A one-dimensional complex ABC with contact forces

The real line holds one particle A of mass 4 and charge −1, one particle B of mass 2 and charge −1 and one particle C of mass 1 and charge 3. H = Σpᵢ²/2mᵢ + Σgᵢⱼδ(xᵢ − xⱼ) over three pairs (ħ = 1), with the charges' products g(AB) = 1, g(AC) = −3 and g(BC) = −3. Is ABC stable, and where is the bottom E of its spectrum?

Decimal bounds, including those on the margin of stability, are rounded outwards (lower ones down, upper ones up). Percentages come from the printed bounds.

A pair of reduced mass μ has the cusp exp(−κ|x|), with κ = −μg: κ(AB) = −1 × 4/3 = −4/3, κ(AC) = 3 × 4/5 = 12/5 and κ(BC) = 3 × 2/3 = 2. So AC is bound at −½ × 12/5 × 3 = −18/5 and BC is bound at −½ × 2 × 3 = −3.

Hall–Post: the internal kinetic energy is the sum of the pairs' relative ones with weights (mᵢ + mⱼ)/7, and each weight divides that pair's energy. Dropping the AB repulsion leaves E ≥ −(18/5)/(5/7) − 3/(3/7) = −301/25 = −12.0400.

Barta: E is at least the least Hψ/ψ of any positive ψ. The product ψ of the three cusps cancels every δ, and decays in each gap at the rate a = Σκ of the pairs spanning it. With vᵢ = −∂ᵢ ln ψ/mᵢ, the three orderings up to reflection have
ordering | a | v | Hψ/ψ = −Σ½mv² | probability
ABC | 16/15, 22/5 | −4/15, −5/3, 22/5 | −32/225 − 25/9 − 242/25 = −63/5 | 5/46
ACB | 16/15, 2/3 | −4/15, 2/5, 1/3 | −32/225 − 2/25 − 1/9 = −1/3 | 33/46
BAC | 2/3, 22/5 | −1/3, −14/15, 22/5 | −1/9 − 392/225 − 242/25 = −173/15 | 4/23
The least value, in ABC, proves E ≥ −63/5 = −12.6000. The probabilities go as 1/Πa, and averaging gives E ≤ −1247/345 ≤ −3.6144.

The v need not be a gradient. Squaring ∂ᵢ + mᵢvᵢ proves E ≥ −max Σ½mv² whenever the separation speeds of two neighbours, before and after their exchange, add up to at least −2g: −2 for AB, 6 for AC and 6 for BC. The optimum rounds to this, with v reversed and negated in mirror images.
ordering | v | Σ½mv²
ABC | −0.07, −1.43, 3.17 | 7.07915
ACB | −1.17, 0.63, 2.03 | 7.05715
BAC | −0.14, −0.78, 3.42 | 7.0846
In BAC, for instance, BA has −0.64 − 1.36 = −2 with ABC and AC has 4.2 + 1.8 = 6 with BCA. Hence E ≥ −7.0846.

For an upper bound, let the rate in a gap depend freely on the two groups that it separates: a = 2.6 for A–BC, 2.1 for B–AC and 3.8 for C–AB.
ordering | probability, rounded to sum to 1 | v | Σ½mv² | contacts Σga
ABC | 0.2470 | −0.65, −0.6, 3.8 | 8.425 | 2.6 − 11.4 = −8.8
ACB | 0.4471 | −0.65, 0.5, 1.05 | 2.073 | −7.8 − 6.3 = −14.1
BAC | 0.3059 | −1.05, −0.425, 3.8 | 8.684 | 2.1 − 11.4 = −9.3
The unrounded entries give E ≤ −5.6581, and sums of 3, 8 and 24 such functions give −5.8650, −5.9805 and −6.0007 (0.64 s).

Against E ≤ −6.0007, relative gaps are 101% for Hall–Post, 110% for Barta and 18% for the unrounded v, whose bound is −7.0752 (7 ms). Dropping the AB repulsion lowers that to −7.835. Uncertified, the optimum's multipliers (and the trial state) give probability 0.273 (0.402) to ACB, 0.376 (0.332) to BAC and 0.351 (0.266) to ABC, while ⟨δ⟩ is 0.21 (1.07) for AB, 2.57 (2.39) for AC and 2.22 (1.97) for BC.

Thresholds are −18/5 for B + AC, −3 for A + BC and 0 for C + AB. So ABC is stable, by at least 2.4007 and at most 3.4752, against B + AC.